The order of the levels of a power-law potential

In the continuum in three dimensions, H = −∇² + V(r) (ħ = 1, mass ½), with V(r) = √r. A level's label starts with its number of radial nodes plus one. In what order do the lowest levels come, and how short a proof does each step have?

Bounds are rounded outwards (lower ones down, upper ones up), and each staircase's heights away from the curve that it bounds, sometimes with an extra margin. Gaps between levels come from the printed numbers.

At a fixed energy ε, the reduced radial function obeys w″ = Qw, with Q = ℓ(ℓ + 1)/r² + (V − ε). By Sturm's theorem its zeros count the sector's levels below ε, and raising Q can only remove zeros. So a staircase above Q can prove that one level is below ε, and a staircase below Q that the next is above. The table lists consecutive levels from a validated integration, with the running number of states, not counting spin. It then gives the uncertified kinetic energy, the gap to the next level, between the middles of their intervals and relative to the lower one's kinetic energy, a separating ε, and the fewest steps found for the two staircases, with at most 60 each and round radii.

level | E between | states | ⟨T⟩ | gap | ε | steps
1s | 1.8333 and 1.8334 | 1 | 0.367 | 127% | 2.1 | 5 + 2
1p | 2.3004 and 2.3005 | 4 | 0.460 | 54% | 2.4 | 12 + 8
2s | 2.5506 and 2.5507 | 5 | 0.510 | 21% | 2.6 | 24 + 9
1d | 2.6575 and 2.6576 | 10 | 0.532 | 37% | 2.76 | 10 + 10
2p | 2.8543 and 2.8544 | 13 | 0.571 | 18% | 2.92 | 22 + 14
1f | 2.9544 and 2.9545 | 20 | 0.591 | 16% | 3 | 16 + 26
3s | 3.0511 and 3.0512 | 21 | 0.610 | 11% | 3.09 | 36 + 32
2d | 3.1203 and 3.1204 | 26 | 0.624 | 15% | 3.17 | 25 + 9
1g | 3.2123 and 3.2124 | 35 | 0.642 | – | – | –

Three of these pairs of staircases are written out below. On a step of height ±k², let a be k times its length. Then y = w′/w becomes k(y + k tanh a)/(k + y tanh a) for +k², and k(y − k tan a)/(k + y tan a) for −k². w starts at zero, and the last step adds a zero if it's entered with y < −k. A wall is an infinitely high step, which starts w at zero or ends the count. Each row gives the radius where a step ends, its height (proved in interval arithmetic), a, the new y and the zeros so far. The proof itself uses unrounded a and y.

For 1p < 2.4, Q = 2/r² − 2.4 + √r, and a staircase above Q must give at least one zero:
r | height | a | y | zeros
0.5 | wall | – | ∞ | 0
0.93 | 6.308 | 1.080 | 3.166 | 0
1.35 | 0.877 | 0.3933 | 1.552 | 0
1.8 | −0.14 | 0.1684 | 0.8731 | 0
3 | −0.441 | 0.7969 | 0.08253 | 0
3.6 | −0.348 | 0.3539 | −0.1288 | 0
4.1 | −0.256 | 0.2530 | −0.2779 | 0
4.7 | −0.141 | 0.2253 | −0.4383 | 0
5.4 | −0.007 | 0.05857 | −0.6396 | 0
6.4 | 0.179 | 0.4231 | −1.188 | 0
9.5 | 0.705 | 2.603 | 0.8950 | 1
∞ | wall | – | – | 1

For 2s > 2.4, Q = √r − 2.4, and a staircase below Q must give at most one zero:
r | height | a | y | zeros
0.52 | −2.41 | 0.8073 | 1.486 | 0
1.15 | −1.68 | 0.8166 | 0.04792 | 0
3.1 | −1.33 | 2.249 | 1.560 | 1
3.9 | −0.64 | 0.6400 | 0.3934 | 1
4.6 | −0.43 | 0.4590 | 0.05345 | 1
5.5 | −0.26 | 0.4589 | −0.1887 | 1
6.9 | −0.06 | 0.3429 | −0.3810 | 1
∞ | 0.22 | – | k ≈ 0.4690 | 1

For 2s < 2.6, Q = √r − 2.6, and a staircase above Q must give at least two zeros:
r | height | a | y | zeros
0.7 | −1.76 | 0.9287 | 0.9922 | 0
0.96 | −1.62 | 0.3309 | 0.4377 | 0
1.25 | −1.48 | 0.3528 | −0.009064 | 0
1.55 | −1.35 | 0.3486 | −0.4325 | 0
1.9 | −1.22 | 0.3866 | −1.049 | 0
2.3 | −1.08 | 0.4157 | −2.721 | 0
3.6 | −0.7 | 1.088 | 0.8300 | 1
3.9 | −0.62 | 0.2362 | 0.5109 | 1
4.2 | −0.55 | 0.2225 | 0.2968 | 1
4.4 | −0.5 | 0.1414 | 0.1851 | 1
4.7 | −0.43 | 0.1967 | 0.05151 | 1
4.9 | −0.38 | 0.1233 | −0.02462 | 1
5.1 | −0.34 | 0.1166 | −0.09339 | 1
5.4 | −0.27 | 0.1559 | −0.1801 | 1
5.6 | −0.23 | 0.09592 | −0.2348 | 1
5.9 | −0.17 | 0.1237 | −0.3078 | 1
6.2 | −0.1 | 0.09487 | −0.3724 | 1
6.5 | −0.05 | 0.06708 | −0.4362 | 1
6.9 | 0.03 | 0.06928 | −0.5138 | 1
7.4 | 0.13 | 0.1803 | −0.6026 | 1
8.1 | 0.25 | 0.3500 | −0.7306 | 1
9.2 | 0.44 | 0.7297 | −1.011 | 1
12.5 | 0.94 | 3.199 | 1.137 | 2
∞ | wall | – | – | 2

For 1d > 2.6, Q = 6/r² − 2.6 + √r, and a staircase below Q must give no zeros:
r | height | a | y | zeros
1.4 | 1.644 | 1.795 | 1.355 | 0
1.95 | 0.374 | 0.3364 | 0.9039 | 0
2.5 | −0.059 | 0.1336 | 0.5808 | 0
4.6 | −0.24 | 1.029 | −0.07840 | 0
5.2 | −0.172 | 0.2488 | −0.1931 | 0
5.9 | −0.098 | 0.2191 | −0.3046 | 0
6.7 | 0.001 | 0.02530 | −0.4017 | 0
8 | 0.122 | 0.4541 | −0.4955 | 0
∞ | 0.322 | – | k ≈ 0.5675 | 0

For 1d < 2.76, Q = 6/r² − 2.76 + √r, and a staircase above Q must give at least one zero:
r | height | a | y | zeros
1.15 | wall | – | ∞ | 0
1.8 | 2.85 | 1.097 | 2.111 | 0
2.35 | 0.434 | 0.3623 | 1.108 | 0
2.9 | −0.14 | 0.2058 | 0.6363 | 0
4.5 | −0.342 | 0.9357 | −0.06351 | 0
5.3 | −0.244 | 0.3952 | −0.2848 | 0
6.1 | −0.128 | 0.2862 | −0.5095 | 0
7.3 | 0.055 | 0.2814 | −1.101 | 0
10.5 | 0.535 | 2.341 | 0.8019 | 1
∞ | wall | – | – | 1

For 2p > 2.76, Q = 2/r² − 2.76 + √r, and a staircase below Q must give at most one zero:
r | height | a | y | zeros
0.76 | 1.574 | 0.9535 | 1.692 | 0
1.25 | −0.362 | 0.2948 | 0.8142 | 0
4.4 | −0.866 | 2.931 | 1.245 | 1
5.1 | −0.56 | 0.5238 | 0.4145 | 1
5.7 | −0.425 | 0.3912 | 0.1154 | 1
6.3 | −0.311 | 0.3346 | −0.07323 | 1
6.9 | −0.2 | 0.2683 | −0.2054 | 1
7.7 | −0.092 | 0.2427 | −0.3370 | 1
8.9 | 0.048 | 0.2629 | −0.4643 | 1
∞ | 0.248 | – | k ≈ 0.4980 | 1